Nine quantum particles joined as a tree with six leaves: bounds from springs

Nine distinguishable particles of mass 1 move in the two-dimensional continuum at zero total momentum. They are bonded along 12, 13, 14, 15, 16, 27, 78, 79, and H = Σpᵢ²/2mᵢ + Σ_bonds v(r), with ħ = 1. Bound the ground-state energy E for v = −1/r and v = r⁴.

Bounds are rounded outwards (lower ones down, upper ones up), and the constants in their formulas in the safe direction. Percentages come from the printed numbers.

If the kinetic energy is at least Σap², with each p conjugate to its bond, then E is at least the sum of the lowest levels e(a) of ap² + v. The naive split divides each particle's 1/2m equally among its bonds. Any springs kr²/2 on the bonds give a split that wastes nothing: if their ground state has ⟨r²⟩ = D on a bond, then a = kD²/2 and p = Σₗ⟨rₗ·r⟩pₗ/⟨r²⟩ (optimized Hall–Post). In the tables D, a and e are rounded down in turn, and sums count each bond of a row. For k = 1 the normal modes' z = ω² solve (z − 1)⁴(z⁴ − 12z³ + 44z² − 50z + 9) = 0, and are 0.220, 1, 1, 1, 1, 1.66, 4.05, 6.06, so Σω = ΣD ≈ 10.23.
bonds | naive a | D | a
12 | 1/10 + 1/4 = 7/20 | 1.19023 | 0.70832
13, 14, 15, 16 | 1/10 + 1/2 = 3/5 | 1.28728 | 0.82854
27 | 1/4 + 1/6 = 5/12 | 1.23998 | 0.76877
78, 79 | 1/6 + 1/2 = 2/3 | 1.32761 | 0.88127

For v = −1/r, scaling gives e(a) = −1/a. The best springs obey k ∝ 1/D^(3/2), solved by iteration (0.09 s) and rounded.
bond | naive e | e at k = 1 | tuned k | D | a | e
12 | −2.8572 | −1.4118 | 1 | 1.2166 | 0.7400 | −1.3514
13 (×4) | −1.6667 | −1.2070 | 0.73 | 1.5009 | 0.8222 | −1.2163
27 | −2.4000 | −1.3008 | 0.86 | 1.3458 | 0.7788 | −1.2841
78 (×2) | −1.5000 | −1.1348 | 0.62 | 1.6745 | 0.8692 | −1.1505
Summing over bonds gives E ≥ −14.9240 (naive), −9.8102 (k = 1) and −9.8017 (tuned k). Parabolas α + 0.308 kr²/2 that touch v lie above it, so envelope theory gives Σα + Σω ≤ −7.3523 + 8.8332 × √0.308, and E ≤ −2.4500. A Gaussian with variances sD has ⟨H⟩ ≤ 2.2083/s − 8.2457/√s, so E ≤ −7.6972 at s = 0.287. Write it as exp(−ρ²/4s). Any function of this hyperradius ρ sees at most −0.55208∇² − 31.407/ρ in 16 dimensions, the operator that reproduces those terms, so E ≤ −7.9408. On a tree, a product of two-body ground states has no cross terms, so E ≤ 8 e(1) ≤ −8.0000.
Thus −9.8017 ≤ E ≤ −8.0000. Relative to the best upper bound, the three splits fall short by 87%, 23% and 23%, and the envelope misses by 69%. Tuning the springs closes under 1% of the gap left at k = 1.

For v = r⁴, scaling gives e(a) ≥ 2.34482 a^(2/3). The best springs obey k ∝ D, solved by iteration (0.09 s) and rounded.
bond | naive e | e at k = 1 | tuned k | D | a | e
12 | 1.164 | 1.8632 | 0.93 | 1.22979 | 0.70325 | 1.8543
13 (×4) | 1.668 | 2.0684 | 0.98 | 1.30112 | 0.82952 | 2.0701
27 | 1.308 | 1.9677 | 0.95 | 1.27076 | 0.76704 | 1.9648
78 (×2) | 1.789 | 2.1553 | 1 | 1.32890 | 0.88298 | 2.1581
Summing over bonds gives E ≥ 12.722 (naive), 16.4151 (k = 1) and 16.4157 (tuned k). Parabolas α + 3.05 kr²/2 that touch v lie below it, so envelope theory gives Σα + Σω ≥ −4.424 + 10.109 × √3.05, and E ≥ 13.230. A Gaussian with variances sD has ⟨H⟩ ≤ 2.5273/s + 107.45 s², so E ≤ 16.671 at s = 0.227. Functions of its hyperradius see at most −0.63183∇² + 0.37310 ρ⁴ in 16 dimensions, so E ≤ 16.610. On a tree, a product of two-body ground states has no cross terms, so E ≤ 8 e(1) ≤ 18.759, as e(1) ≤ 2.34483.
Thus 16.4157 ≤ E ≤ 16.610. Relative to the best upper bound, the three splits fall short by 23%, 1.2% and 1.2%, and the envelope misses by 20%. Tuning the springs closes under 1% of the gap left at k = 1.